Which solvable potential comes closest to a Coulomb potential with a Gaussian core?

In the continuum in three dimensions, H = −½∇² + V(r) in atomic units, with V(r) = −1/r + 0.5e^(−0.25r²). With n radial nodes, bound the levels (n = 0, ℓ = 3), (n = 1, ℓ = 2), (n = 0, ℓ = 6) and (n = 2, ℓ = 3) by pointwise comparison with solvable potentials. Errors, in brackets, are relative to the binding energy.

Bounds are rounded outwards (lower ones down, upper ones up). Errors and the gap come from the printed numbers; errors marked "under" are worst cases, rounded up.

Let U be V plus the centrifugal term. If U − W ≥ c everywhere, min–max puts each level above c plus W's level, and U − W ≤ c puts it below. Each c is proved in interval arithmetic, for rounded parameters. Only some of the forms tried are listed. On each side the last is the best, leaving aside any that barely improves on a simpler one. Errors are measured from the middle of the node count's interval.

For n = 0, ℓ = 3, U = −1/r + 0.5e^(−0.25r²) + 6/r², and a validated node count gives −0.03124031 < E < −0.03124030.
- The Coulomb form, W = ½[s(s − 1)/r² − b/r], has the level ½[−b²/(2n + 2s)²]. With s = 4 and b = 2: W = 6/r² − 1/r and U − W ≥ 0, tightest at r = ∞. Adding ½[−(2/8)²] ≈ −0.03125000 gives E ≥ −0.0312500 (0.031%).
- From below, the search found no gain from moving s away from 4 in the Coulomb form.
- The oscillator form, W = ½[s(s − 1)/r² + b²r²], has the level ½[b(4n + 2s + 1)]. With s = 4 and b = 0.0111: W = 6/r² + 0.000061605r² and U − W ≤ −0.07464, tightest at r ≈ 20. Adding ½[0.0111·9] ≈ 0.04995 gives E ≤ −0.0246 (21%).
- Kratzer, with s = 4.27 and b = 2.24: W = 6.98145/r² − 1.12/r and U − W ≤ 0.003669, tightest at r ≈ 16. Adding ½[−(2.24/8.54)²] ≈ −0.034399 gives E ≤ −0.03073 (1.6%).
The gap is 1.7%. This is how far the two best curves lie from U:
r | 7.9 | 12 | 17 | 24 | 32
probability inside r | 2% | 15% | 48% | 84% | 98%
Coulomb, below | 8×10⁻⁸ | under 10⁻¹² | under 10⁻¹² | under 10⁻¹² | under 10⁻¹²
Kratzer, above | 0.00420 | 0.00048 | 0.00001 | 0.00037 | 0.00088

For n = 1, ℓ = 2, U = −1/r + 0.5e^(−0.25r²) + 3/r², and a validated node count gives −0.030829 < E < −0.030828.
- Coulomb, with s = 3 and b = 2: W = 3/r² − 1/r and U − W ≥ 0, tightest at r = ∞. Adding ½[−(2/8)²] ≈ −0.031250 gives E ≥ −0.03125 (1.4%).
- Oscillator, with s = 3 and b = 0.00609: W = 3/r² + 0.00001854405r² and U − W ≤ −0.05002, tightest at r ≈ 30. Adding ½[0.00609·11] ≈ 0.03350 gives E ≤ −0.0165 (46%).
- Kratzer, with s = 3.35 and b = 2.2: W = 3.93625/r² − 1.1/r and U − W ≤ 0.00268, tightest at r ≈ 19. Adding ½[−(2.2/8.7)²] ≈ −0.03197 gives E ≤ −0.0292 (5.3%).

For n = 0, ℓ = 6, U = −1/r + 0.5e^(−0.25r²) + 21/r², and a validated node count gives −0.0102040817 < E < −0.0102040816.
- Coulomb, with s = 7 and b = 2: W = 21/r² − 1/r and U − W ≥ 0, tightest at r = ∞. Adding ½[−(2/14)²] ≈ −0.010204081633 gives E ≥ −0.01020408164 (under 6×10⁻⁷%).
- Oscillator, with s = 7 and b = 0.00242: W = 21/r² + 0.0000029282r² and U − W ≤ −0.02703, tightest at r ≈ 56. Adding ½[0.00242·15] ≈ 0.01815 gives E ≤ −0.0088 (14%).
- Kratzer, with s = 7.13 and b = 2.07: W = 21.85345/r² − 1.035/r and U − W ≤ 0.0003589, tightest at r ≈ 49. Adding ½[−(2.07/14.26)²] ≈ −0.0105359 gives E ≤ −0.010177 (0.27%).

For n = 2, ℓ = 3, U = −1/r + 0.5e^(−0.25r²) + 6/r², and a validated node count gives −0.01388324 < E < −0.01388323.
- Coulomb, with s = 4 and b = 2: W = 6/r² − 1/r and U − W ≥ 0, tightest at r = ∞. Adding ½[−(2/12)²] ≈ −0.01388889 gives E ≥ −0.0138889 (0.041%).
- Oscillator, with s = 4 and b = 0.0016: W = 6/r² + 0.00000128r² and U − W ≤ −0.02051, tightest at r ≈ 73. Adding ½[0.0016·17] ≈ 0.01360 gives E ≤ −0.0069 (50%).
- Kratzer, with s = 4.23 and b = 2.09: W = 6.83145/r² − 1.045/r and U − W ≤ 0.000609, tightest at r ≈ 37. Adding ½[−(2.09/12.46)²] ≈ −0.014068 gives E ≤ −0.01345 (3.1%).

By these comparisons, the step from (n = 0, ℓ = 3) up to (n = 1, ℓ = 2) is between −0.0006 and 0.0021, which leaves their order open.